XY network of six spins with a mode that stretches one bond and shortens another

With Pauli matrices X, Y, Z, and no cut-off on the quanta, whose energy is the unit,
H = h + a†a + gV(a + a†), g = 0.3,
h = −0.25(X₁X₂ + Y₁Y₂ + X₁X₆ + Y₁Y₆ + X₂X₃ + Y₂Y₃ + X₂X₅ + Y₂Y₅ + X₃X₄ + Y₃Y₄ + X₃X₆ + Y₃Y₆ + X₄X₅ + Y₄Y₅ + X₅X₆ + Y₅Y₆),
V = −X₃X₆ − Y₃Y₆ + X₄X₅ + Y₄Y₅.
Enclose the lowest energy E.

Bounds are rounded outwards (lower ones down, upper ones up). Gaps come from the printed numbers.

h has the lowest level −2.5231. With |A|² = A†A, dropping |a + gV|² leaves h − 0.09V² ≥ −2.684, where
V² = 4 − 2(Z₃Z₆ + Z₄Z₅) − 2(X₃X₄X₅X₆ + X₃Y₄Y₅X₆ + Y₃X₄X₅Y₆ + Y₃Y₄Y₅Y₆).
The bound ignores the commutators
C = [h, V] = 0.5i(X₁Y₃Z₆ − Y₁X₃Z₆ + X₂Z₃Y₆ − Y₂Z₃X₆ − X₂Y₄Z₅ + Y₂X₄Z₅ − X₃Z₄Y₅ + Y₃Z₄X₅ + Z₃X₄Y₆ − Z₃Y₄X₆ − X₃Y₅Z₆ + Y₃X₅Z₆ + X₄Z₅Y₆ − Y₄Z₅X₆),
D = [V, C] = X₁X₆ + Y₁Y₆ + X₂X₃ + Y₂Y₃ + X₂X₅ + Y₂Y₅ + 2(X₃X₄ + Y₃Y₄ + X₅X₆ + Y₅Y₆) + 2(X₃X₄Z₅Z₆ + Y₃Y₄Z₅Z₆ + Z₃Z₄X₅X₆ + Z₃Z₄Y₅Y₆),
C†C = 3.5 − 0.5(Z₁Z₃ − X₁X₅ − Y₁Y₅ − X₂X₄ − Y₂Y₄ + Z₂Z₄ − X₂X₆ − Y₂Y₆ + Z₂Z₆) + 0.5(X₁X₂X₃X₆ + X₁Y₂X₃Y₆ + Y₁X₂Y₃X₆ + Y₁Y₂Y₃Y₆ + X₁X₃X₄X₆ + X₁X₃Y₄Y₆ + Y₁Y₃X₄X₆ + Y₁Y₃Y₄Y₆ + X₁Z₄X₅Z₆ + Y₁Z₄Y₅Z₆ + X₂X₃X₄X₅ + X₂Y₃X₄Y₅ + X₂Z₃X₄Z₅ + Y₂X₃Y₄X₅ + Y₂Y₃Y₄Y₅ + Y₂Z₃Y₄Z₅ + X₂X₃X₅X₆ + X₂Y₃Y₅X₆ + X₂Z₃Z₅X₆ + Y₂X₃X₅Y₆ + Y₂Y₃Y₅Y₆ + Y₂Z₃Z₅Y₆ − Z₃X₄Z₅X₆ − Z₃Y₄Z₅Y₆) − 2Z₃Z₄Z₅Z₆ − 0.5(X₁X₂Y₃Y₄Z₅Z₆ − X₁Y₂Y₃X₄Z₅Z₆ − Y₁X₂X₃Y₄Z₅Z₆ + Y₁Y₂X₃X₄Z₅Z₆).

Eigenstates have ⟨[H, Va]⟩ = ⟨(C − V)a − gV²⟩ = 0. Adding cg times this and its adjoint turns the square into |a + g(1 − c)V − gcC|², and leaves h − g²[(1 + c²)V² − c(1 − c)D + c²C†C]. Its lowest level, a lower bound on E for any c, is at least −2.634 at c = 0.1, −2.621 at 0.15, −2.614 at 0.2, −2.615 at 0.25 and −2.623 at 0.3 (near the best of eleven values tried, 20 ms in all). For c = 0.2 the operator is
h − 0.0936V² + 0.0144D − 0.0036C†C.

The adiabatic bound works with the coordinate q = (a + a†)/2 instead. The zero-point energy of an oscillator of frequency κ gives a†a ≥ (1 − κ²)q² − (1 − κ)/2, and what is left can be minimized at each q. The lowest level of h + 0.6qV is concave in q, so it lies above its chords, and its slope is at most 2.4 in size. At q = −1.4, −1.2, …, 1.4 it is at least −3.908, −3.433, −2.974, −2.802, −2.684, −2.604, −2.553, −2.524, −2.513, −2.52, −2.547, −2.781, −3.215, −3.661, −4.113. With κ = 0.4 the worst piece is −2.524 + 0.145q + 0.84q² − 0.3, at q ≈ −0.086, so E ≥ −2.831. A finer and wider grid gives −2.826 at κ = 0.45, and a coherent state at q = −0.05 gives E ≤ −2.526.

Ritz gives −2.5672 with 1 quantum, −2.5739 with 2 and −2.575583 with 4. From below, E ≥ x if every 64×64 pivot Fₙ = h + n − x − (n + 1)g²VFₙ₊₁⁻¹V is positive, where a completed square shows Fₙ ≥ n/2 for large n. With that and Ritz at 17 quanta, E is in [−2.5756445, −2.5756444] (0.1 s). Relative to the shift from h's level (≈ 0.0525) the gaps are 206% (square), 73% (commutator) and 477% (adiabatic).

uncertified means | h | V² | D | C†C
lowest level at c = 0 | −2.47 | 2.36 | 7.22 | 6.58
at c = 0.2 | −2.49 | 2.18 | 6.90 | 6.53
Ritz state, with ⟨a†a⟩ ≈ 0.035 | −2.47 | 1.85 | 6.29 | 6.87

As g varies, with the lower bounds on the left:
g | square | commutator (c) | adiabatic (κ) | E | coherent state
0.075 | −2.532 | −2.528 (0.2) | −2.542 (0.97) | [−2.526, −2.525] | −2.523
0.15 | −2.557 | −2.542 (0.2) | −2.587 (0.88) | [−2.534, −2.533] | −2.523
0.225 | −2.604 | −2.568 (0.2) | −2.677 (0.7) | [−2.550, −2.549] | −2.524
0.3 | −2.684 | −2.614 (0.2) | −2.826 (0.45) | [−2.576, −2.575] | −2.526
0.45 | −3.939 | −3.932 (0.05) | −4.378 (0.1) | [−3.904, −3.903] | −3.894
0.6 | −6.384 | −6.379 (0.03) | −6.845 (0.05) | [−6.359, −6.358] | −6.355